Weighted Anderson clusters for the spin-(3/2, ½) Heisenberg dimerized J₁–J₂ chain

Each cell n ∈ ℤ has spins aₙ and bₙ of lengths 3/2 and ½ (ħ = 1), and

H = Σₙ [−aₙ·bₙ + 0.25 bₙ·aₙ₊₁ + aₙ·aₙ₊₁ + bₙ·bₙ₊₁].

Bound the ground-state energy per cell, e, by sharing each coupling among its copies in a finite cluster, equally and then optimally.

Gaps and percentage ranges come from the printed, rounded bounds, and the ranges are rounded outwards (lower ends down, upper ends up).

If the translates of K add up to H, then e is at least K's lowest level. All bounds are verified and rounded outwards. On the consecutive sites a₁, b₁, a₂, b₂ (written a₁…b₂), equal shares give

K = −(1/2) (a₁·b₁ + a₂·b₂) + (1/4) b₁·a₂ + a₁·a₂ + b₁·b₂.

For total spin 0, with a₁ + b₁ of length 1 or 2, the matrix is [[−59/32, −7√15/32], [−7√15/32, −153/32]]. The sectors of K begin at −(53 + 4√46)/16 ≈ −5.0081 for total spin 0 (2 multiplets), −4.310 for 1 (4), −3.028 for 2 (4), −1.000 for 3 (3) and 1.9375 for 4 (1). So e ≥ −5.009.

On a₁…b₃, equal shares give

K = −(1/3) (a₁·b₁ + a₂·b₂ + a₃·b₃) + (1/8) (b₁·a₂ + b₂·a₃) + (1/2) (a₁·a₂ + a₂·a₃ + b₁·b₂ + b₂·b₃).

The lowest sectors of K begin at −2.982 for total spin 0 (8 multiplets), −3.633 for 1 (21), −4.2355 for 2 (25) and −3.309 for 3 (20). So e ≥ −4.236.

The lowest multiplet has ⟨a₁·b₁⟩ = 0.709, ⟨a₂·b₂⟩ = 0.668 and ⟨a₃·b₃⟩ = 0.698; ⟨b₁·a₂⟩ = −0.77 and ⟨b₂·a₃⟩ = −0.84; ⟨a₁·a₂⟩ = −2.957 and ⟨a₂·a₃⟩ = −2.932; ⟨b₁·b₂⟩ = −0.391 and ⟨b₂·b₃⟩ = −0.407. To first order, moving part of a positive coupling to a copy with a higher mean, or of a negative coupling to a copy with a lower mean, raises the level, though the joint optimum need not follow this for every copy. Optimizing and rounding gives

K = 0.3 a₁·b₁ − 1.3 a₂·b₂ + 0.3 b₁·a₂ − 0.05 b₂·a₃ + 0.5 a₁·a₂ + 0.5 a₂·a₃ + 0.4 b₁·b₂ + 0.6 b₂·b₃.

The lowest sectors of K begin at −3.811 for total spin 0, −4.148 for 1, −4.2061 for 2 and −3.262 for 3. So e ≥ −4.207. This cluster's −4.205 in the table below uses the shares before rounding.

Matrix-product states of bond dimension χ give e ≤ −3.834 (χ = 2), −3.954 (χ = 4), −4.009 (χ = 8), −4.024 (χ = 16), −4.028 (χ = 32) and −4.029 (χ = 48). For 7 of the 12 clusters tried, picked by their results, the table has the lower bound with equal shares, that level's total spin, and the bound with optimized shares. A gap is the distance to −4.029 as a fraction of |e| ≈ 4.029.

cluster | spins | states | equal shares | total spin | gap | optimized | gap | time
a₁…b₂ | 4 | 64 | −5.009 | 0 | 24% | −5.009 | 24% | 0.01 s
a₁…a₃ | 5 | 256 | −4.334 | 3/2 | 7.6% | −4.331 | 7.5% | 0.06 s
a₁…b₃ | 6 | 512 | −4.236 | 2 | 5.1% | −4.205 | 4.4% | 0.09 s
a₁…a₄ | 7 | 2048 | −4.277 | ½ | 6.2% | −4.193 | 4.1% | 0.4 s
b₁…a₅ | 8 | 4096 | −4.294 | 0 | 6.6% | −4.193 | 4.1% | 1 s
b₁…b₅ | 9 | 8192 | −4.240 | ½ | 5.2% | −4.170 | 3.5% | 1 s
a₁…a₅ | 9 | 16384 | −4.175 | 3/2 | 3.6% | −4.118 | 2.2% | 3 s

So −4.118 ≤ e ≤ −4.029. The lower bound comes from the row a₁…a₅, by a separate certificate that is not printed. The cluster b₁…b₅, which cuts a₁·b₁, a₁·a₂, b₀·b₁ on the left and b₅·a₆, a₅·a₆, b₅·b₆ on the right, leaves an optimized gap of 0.141, which is 1.6 times the 0.089 of a₁…a₅, which cuts b₀·a₁, a₀·a₁, b₀·b₁ on the left and a₅·b₅, a₅·a₆, b₄·b₅ on the right. On a₁…a₄ optimizing gains 0.084. With the rest kept equal, reweighting aₙ·bₙ alone recovers 21% of the unrounded gain; bₙ·aₙ₊₁ alone, 29%; aₙ·aₙ₊₁ and bₙ·bₙ₊₁ alone, 53% (separate gains need not add up).

On a₁…a₅, the rounded shares below, listed from left to right, prove e ≥ −4.119. This cluster's −4.118 in the table above uses the shares before rounding. At the optimum, some state of the lowest level gives all copies of a term one mean. The means are uncertified.

term | copies' means at equal shares | new shares | common mean at the optimum | trial state
aₙ·bₙ | 0.71, 0.69, 0.69, 0.71 | 0.12, −0.4, −0.69, −0.03 | 0.710 | 0.708
bₙ·aₙ₊₁ | −0.82, −0.78, −0.76, −0.93 | 0.09, 0.09, 0.08, −0.01 | −0.826 | −0.818
aₙ·aₙ₊₁ | −3.03, −2.69, −2.69, −3.08 | 0.18, 0.36, 0.32, 0.14 | −2.825 | −2.755
bₙ·bₙ₊₁ | −0.42, −0.35, −0.41 | 0.22, 0.48, 0.3 | −0.377 | −0.362

The classical energy is −3.4375, so fluctuations deepen it by 17.2 to 19.8%. Linear spin-wave theory gives −3.9930, above [−4.118, −4.029].

With coupling J on aₙ·aₙ₊₁ and bₙ·bₙ₊₁, the cluster a₁…b₃ has these rounded best shares. The upper bounds use χ ≤ 16.

J | equal-share bound | shares of aₙ·bₙ | bₙ·aₙ₊₁ | aₙ·aₙ₊₁ | bₙ·bₙ₊₁ | e ≥ | e ≤
0.25 | −1.780 | 0.11, −0.79, −0.32 | 0.12, 0.13 | 0.13, 0.12 | 0.09, 0.16 | −1.778 | −1.727
0.5 | −2.584 | 0.2, −0.9, −0.3 | 0.2, 0.05 | 0.25, 0.25 | 0.2, 0.3 | −2.576 | −2.483
1.5 | −5.921 | 0.4, −1.55, 0.15 | 0.35, −0.1 | 0.75, 0.75 | 0.7, 0.8 | −5.862 | −5.589
2 | −7.625 | 0.48, −1.66, 0.18 | 0.38, −0.13 | 1, 1 | 0.94, 1.06 | −7.540 | −7.170